An electron and a repulsive charge in a disc with a magnetic field and a flux line: hypervirial bounds

In effective atomic units, H = ½(−i∇ + A)² + 1/r acts in the 2D continuum region r < 4, with ψ = 0 at r = 4. The vector potential A_φ = 0.125r + (1/3)/r describes a uniform field B = 0.25 and a line of 1/3 flux quanta at the centre. States go as e^(imφ). The wave function is regular at r = 0. Use moments of the density to locate E, the second level with m = −1, and its force on the wall at r = R = 4, meaning −∂E/∂R at fixed potential. Levels are counted within that sector.

Bounds, including intermediate ones, are rounded outwards (lower ones down, upper ones up). Gaps come from the printed numbers.

Here ½(m/r + A_φ)² = (2/9)/r² − 1/12 + 0.0078125r², so the kinetic energy has angular momentum 2/3. With r = 4x and e = 32E, u = √r × (radial function) obeys −u″ + Qu = eu, where Q = (7/36)/x² + 8/x − 8/3 + 4x². Let ∫u² dx = 1 and w = u′(1)². For g(0) = 0, the commutator with g∂ + ∂g gives ⟨Dg⟩ = g(1)w, where Dg = ½g‴ + 2(e − Q)g′ − Q′g. So
  g = x: w = 2e − 8⟨1/x⟩ + 16/3 − 16⟨x²⟩
  g = x²: w = 4e⟨x⟩ − (7/18)⟨1/x⟩ − 24 + (32/3)⟨x⟩ − 24⟨x³⟩
  g = x³: w = 6e⟨x²⟩ + 20/9 − 40⟨x⟩ + 16⟨x²⟩ − 32⟨x⁴⟩
  g = x⁴: w = 8e⟨x³⟩ + (65/6)⟨x⟩ − 56⟨x²⟩ + (64/3)⟨x³⟩ − 40⟨x⁵⟩
  g = x⁵: w = 10e⟨x⁴⟩ + (256/9)⟨x²⟩ − 72⟨x³⟩ + (80/3)⟨x⁴⟩ − 48⟨x⁶⟩
  g = x⁶: w = 12e⟨x⁵⟩ + (1045/18)⟨x³⟩ − 88⟨x⁴⟩ + 32⟨x⁵⟩ − 56⟨x⁷⟩
  g = x⁷: w = 14e⟨x⁶⟩ + (308/3)⟨x⁴⟩ − 104⟨x⁵⟩ + (112/3)⟨x⁶⟩ − 64⟨x⁸⟩
  g = x⁸: w = 16e⟨x⁷⟩ + (2975/18)⟨x⁵⟩ − 120⟨x⁶⟩ + (128/3)⟨x⁷⟩ − 72⟨x⁹⟩
If Dg > 0 inside and g(1) ≤ 0, the two sides have opposite signs, so no level has that e. Dg is linear in e, so checking two energies excludes all between. The windows below are placed knowing the levels, from local-energy bounds.

g = −3x² + 4x³ − 136x⁴ + 690x⁵ − 1238x⁶ + 946x⁷ − 263x⁸ has g(1) = 0 and
  x·Dg = e(−12x² + 24x³ − 1088x⁴ + 6900x⁵ − 14856x⁶ + 13244x⁷ − 4208x⁸) + 7/6 + (728/9)x − (4996/3)x² + (81920/3)x³ − (1119439/9)x⁴ + (673016/3)x⁵ − (3168505/18)x⁶ + (101272/3)x⁷ + (174320/3)x⁸ − 60544x⁹ + 18936x¹⁰.
At e = 36 that is 7/6 + (728/9)x − (6292/3)x² + (84512/3)x³ − (1471951/9)x⁴ + (1418216/3)x⁵ − (12795193/18)x⁶ + (1531624/3)x⁷ − (280144/3)x⁸ − 60544x⁹ + 18936x¹⁰, which stays above 1 on 0 < x < 1, coming closest near x = 0.69.
At e = 43 that is 7/6 + (728/9)x − (6544/3)x² + (85016/3)x³ − (1540495/9)x⁴ + (1563116/3)x⁵ − (14667049/18)x⁶ + (1809748/3)x⁷ − (368512/3)x⁸ − 60544x⁹ + 18936x¹⁰, which stays above 0.49 on 0 < x < 1, coming closest near x = 0.76.
This excludes 36 ≤ e ≤ 43.

g = x − 23x² + 203x³ − 1339x⁴ + 4836x⁵ − 9271x⁶ + 9583x⁷ − 5070x⁸ + 1080x⁹ has g(1) = 0 and
  x·Dg = e(2x − 92x² + 1218x³ − 10712x⁴ + 48360x⁵ − 111252x⁶ + 134162x⁷ − 81120x⁸ + 19440x⁹) + 17/18 + (9076/9)x − (137227/6)x² + (647320/3)x³ − (16459891/18)x⁴ + (5766500/3)x⁵ − (6233107/3)x⁶ + (3008512/3)x⁷ + 155976x⁸ − 561472x⁹ + 365040x¹⁰ − 86400x¹¹.
At e = 47 that is 17/18 + (9922/9)x − (163171/6)x² + (819058/3)x³ − (25522243/18)x⁴ + (12585260/3)x⁵ − (21919639/3)x⁶ + (21925354/3)x⁷ − 3656664x⁸ + 352208x⁹ + 365040x¹⁰ − 86400x¹¹, which stays above 0.27 on 0 < x < 1, coming closest near x = 0.39.
At e = 52 that is 17/18 + (10012/9)x − (165931/6)x² + (837328/3)x³ − (26486323/18)x⁴ + (13310660/3)x⁵ − (23588419/3)x⁶ + (23937784/3)x⁷ − 4062264x⁸ + 449408x⁹ + 365040x¹⁰ − 86400x¹¹, which stays above 0.9 on 0 < x < 1, coming closest near x = 0.74.
This excludes 47 ≤ e ≤ 52.

Local-energy bounds show that the second level is the only one between e = 52 and 90, with the next Δ ≈ 54.5 higher. For each degree of g, linear programs extend chains of excluded windows inwards from those two values until the steps become small, each aimed part of the way to the known level and checked exactly. On what is left, any g with g(1) = 1 puts w between the extremes of Dg.
degree | new windows | e ≥ | e ≤ | gap/Δ | w ≥ | w ≤ | seconds
4 | 0 | 52 | 90 | 0.70 | – | – | 0.04
6 | 0 | 52 | 90 | 0.70 | – | – | 0.06
8 | 0 | 52 | 90 | 0.70 | – | – | 0.08
10 | 3 | 55 | 90 | 0.64 | – | – | 0.2
12 | 12 | 58.0 | 64.1 | 0.11 | 81 | 108 | 0.5
14 | 14 | 62.3 | 63.4 | 0.020 | 101.5 | 106.1 | 0.7
16 | 12 | 62.60 | 63.25 | 0.012 | 102.9 | 105.9 | 0.8
The best of these give 1.956 ≤ E ≤ 1.977, and the force w/(2R³) = w/128 lies between 0.803 and 0.828.

The eigenfunction has e ≈ 63.2, ⟨1/x⟩ ≈ 2.589, ⟨x⟩ ≈ 0.5178 and ⟨x²⟩ ≈ 0.3290 (uncertified), so the first relation reads w ≈ 126.4 − 20.7 + 5.3 − 5.3 ≈ 106.